Bounds on the spin states of a dimer of σ-bonded four-orbital ions with four electrons

The cluster has eight orbitals and four electrons, with model parameters in eV:
- ions A and B: orbitals σ, a, b and c at ε = 0, with a, b and c raised by 0.5; U = 2, J = 0.3
Each atom has Σ εᵢnᵢ + U Σ nᵢ↑nᵢ↓, plus Kanamori's (U − 5J/2)nᵢnⱼ − 2J Sᵢ·Sⱼ + J(c†ᵢ↑c†ᵢ↓cⱼ↓cⱼ↑ + h.c.) for each pair of its orbitals. The hopping −t Σσ (c†ᵢσ cⱼσ + h.c.) has t = 1 for A(σ)–B(σ).

E(S) is this finite model's lowest energy with total spin S, measured from 3.2 eV, the rounded minimum without hopping. Which spin is lowest, and how much of the Hilbert space does a proof need?

Bounds are rounded outwards (lower ones down, upper ones up, after a tiny safety margin that can shift even round values). Unless stated otherwise, differences and percentages come from the printed numbers, and those marked ≤ are rounded up.

Write n(s) for an atom with n electrons and spin s. The atomic multiplets used below are
- A and B: 1(1/2) at 0.5; 2(1) at 1.6 and 2.1; 2(0) at 2.2; 3(3/2) at 4.3; 3(1/2) at 4.874, 5.7 and 6.426

Sort the states of spin S into classes by the multiplet on each atom, merging classes that differ by a symmetry of the bond pattern. If a state's parts have lengths xₖ, then ⟨H⟩ ≥ Σ fₖxₖ² − 2Σ τₖₗxₖxₗ, where fₖ is class k's atomic energy and τₖₗ, for l < k, is the norm of the hopping between two classes. So this comparison matrix's lowest eigenvalue bounds E(S) from below. H also conserves the parity of the electron count in each of {A(σ), B(σ)}, A(a), A(b), A(c), B(a), B(b) and B(c), so each parity sector can have its own matrix, and E(S) is at least the least of their bounds. Numerically a lowest state lies in (even, odd, even, even, even, even, odd) for S = 0, (even, even, even, odd, even, even, odd) for S = 1 and (odd, even, even, odd, odd, even, odd) for S = 2. There the matrix has five classes for S = 0, five classes for S = 1 and two classes for S = 2.

class | A B | f | τ to earlier rows, S = 0 | τ to earlier rows, S = 1 | τ to earlier rows, S = 2 | x² at the bound, S = 0 | true weight
1 | 2(1) 2(1) | 0 | – | – | no such state | 0.694 | 0.694
2 | 2(1) 2(1) | 0.5 | no such state | no such state | – | – | –
3 | 2(1) 2(0) | 0.6 | no such state | – | no such state | – | –
4 | 2(0) 2(0) | 1.2 | – | no such state | no such state | 0.050 | 0.050
5 | 3(3/2) 1(1/2) | 1.6 | no such state | no such state | 1.00 to 2 | – | –
6 | 3(1/2) 1(1/2) | 2.174 | 1.66 to 1, 0.958 to 4 | 1.36 to 1, 1.36 to 3 | no such state | 0.246 | 0.246
7 | 3(1/2) 1(1/2) | 3 | – | – | no such state | <10⁻⁵ | <10⁻⁵
8 | 3(1/2) 1(1/2) | 3.726 | 0.494 to 1, 0.285 to 4 | 0.403 to 1, 0.403 to 3 | no such state | 0.010 | 0.010

With their entries unrounded, the matrices' lowest eigenvalues are at least −1.0476, −0.9972 and −0.0913. Next, keep all states below a cut in f. Alone they give an upper bound. Keeping their coupling to the rest, whose own block is replaced by floors from its comparison matrix, gives a lower bound. For S = 0 the cuts keep 34, 225 and 296 of 336 states. The last row is a verified diagonalization, and the others took 1.1 s in all.

method | E(0) | E(1) | E(2)
classes by charge alone | ≥ −1.413 | ≥ −1.628 | ≥ −0.641
classes by multiplet | ≥ −1.048 | ≥ −0.998 | ≥ −0.092
classes by multiplet and parity | ≥ −1.048 | ≥ −0.998 | ≥ −0.092
cut at 1 eV | [−1.048, 0.001] | [−0.998, 0.001] | [−0.092, 0.001]
cut at 3 eV | [−1.048, −0.999] | [−0.998, −0.948] | [−0.092, −0.091]
cut at 6 eV | [−1.048, −1.047] | [−0.998, −0.997] | [−0.092, −0.091]
all states | [−1.0476, −1.0475] | [−0.9972, −0.9971] | [−0.0913, −0.0912]

For S = 0 the multiplet bound in the sector shown is tight to 10⁻⁶ eV before rounding. The ground state is a singlet, and the triplet is 50.3 to 50.5 meV higher. Given its upper bound, the rows down to classes by multiplet already exclude the other spins shown. Successive intervals from S = 0 are in the ratio 1 : 17.97, where a Heisenberg coupling gives 1 : 2 and pure double exchange gives equal ones.

With every hopping scaled, the bound by multiplet and parity and a numerical eigenvector give these brackets.

factor | E(0) | E(1) | E(2) | width/|E(0)|
0.25 | [−0.08208, −0.08207] | [−0.05897, −0.05896] | [−0.00001, 0.00001] | ≤0.02%
0.5 | [−0.31237, −0.31236] | [−0.25903, −0.25902] | [−0.00001, 0.00001] | ≤0.01%
1.5 | [−1.93619, −1.93618] | [−1.90039, −1.90038] | [−0.54766, −0.54765] | ≤0.01%
2 | [−2.87809, −2.87808] | [−2.85142, −2.85141] | [−1.02425, −1.02424] | ≤0.01%